The transverse-field Ising model on a ring of 6 with one edge capped, at Γ = 3

With Pauli matrices on 7 sites, H = C − Γ Σ Xᵢ and C = Σ J ZᵢZⱼ over 8 bonds:
J = 1 on 1–6, 2–3, 3–4, 4–5, 5–6
J = −1 on 1–2, 1–7, 2–7
Bound the lowest energy E₀.

Bounds are rounded outwards (lower ones down, upper ones up), and the values g(b) are rounded down before they are summed. Errors come from the printed bounds.

C is least, −6, in 10 configurations, such as {3,6} down, which frustrates 4–5. So −6 − 7×3 = −27 ≤ E₀ ≤ −21, the energy with every X = 1. Give each site half of its bonds' energy, of size at most ½Σ|J|. Xᵢ anticommutes with that, so E₀ ≥ −5×√(3² + 1²) − 2×√(3² + 1.5²) ≥ −22.520.

No off-diagonal element is positive, so E₀ ≥ min Hψ/ψ over configurations, for any ψ > 0 (Barta). Take ψ = r^(C/2) with r = 0.85. If flipping site i raises C by 2bᵢ, then Hψ/ψ = Σ g(bᵢ) with g(b) = −b/2 − 3×0.85ᵇ, which is at least −3.343 at b = 3, −3.168 at 2, −3.05 at 1, −3 at 0, −3.03 at −1, −3.153 at −2, −3.385 at −3. The worst configuration at each value of C:
C | configurations | down spins of the worst | Hψ/ψ
−6 | 10 | {3,6} | 2g(3) + 3g(2) + 2g(0) ≥ −22.19
−4 | 4 | {1,3,5} | 4g(2) + g(1) + g(0) + g(−1) ≥ −21.752
−2 | 30 | {3,4,5,6} | 2g(3) + g(2) + 2g(0) + 2g(−2) ≥ −22.16
0 | 40 | {2,3,4,6} | 2g(2) + g(1) + 2g(0) + g(−2) + g(−3) ≥ −21.924
2 | 22 | {} | g(2) + 2g(1) + 4g(−2) ≥ −21.88
4 | 20 | {1,3,4,5,6} | g(1) + 2g(0) + 3g(−2) + g(−3) ≥ −21.894
6 | 2 | {1…6} | 2g(−1) + 5g(−2) ≥ −21.825
So Barta's bound is E₀ ≥ −22.19.

The eigenvector certifies −21.71530 ≤ E₀ ≤ −21.71529. It has mean X ≈ 0.96, and weight ≈ 0.20 on the 10 minima of C. Optimized Barta and Rayleigh bounds, with sizes counted after symmetry, and errors from that upper end relative to the 0.71529 that it gains below −21:
  log ψ ∝ C (1 parameter): −22.159 (62%) and −21.7093 (0.84%)
  a weight per bond (5 parameters): −22.021 (43%) and −21.7102 (0.71%)
  + ZᵢZⱼ at distance 2 (9 parameters): −21.760 (6.3%) and −21.71523 (<0.01%)
  + all ZᵢZⱼ (12 parameters): −21.742 (3.7%) and −21.71526 (<0.01%)
  + any function of each bᵢ (13 parameters): −21.7227 (1.0%) and −21.71529 (<0.01%)
Minimizing ⟨H⟩ subject only to ⟨O†O⟩ ≥ 0 needs no enumeration. It gives −21.732 (2.3%; 40 moments) with O spanned by 1 and single Paulis, −21.732 (2.3%; 71 moments) with bond ZZ too and −21.71533 (<0.01%; 340 moments, 0.1 s) with all bond strings.

The two simple lower bounds at other fields, each retuned, with wC shared out among the sites and the rest bounded by C's minimum:
Γ | w | anticommutation ≥ | r | Barta ≥ | E₀ ≤
0.25 | 0.25 | −7.17 | 0.39 | −6.65 | −6.52
1 | 1 | −10.68 | 0.644 | −9.78 | −9.29
10 | 1 | −70.48 | 0.951 | −70.36 | −70.20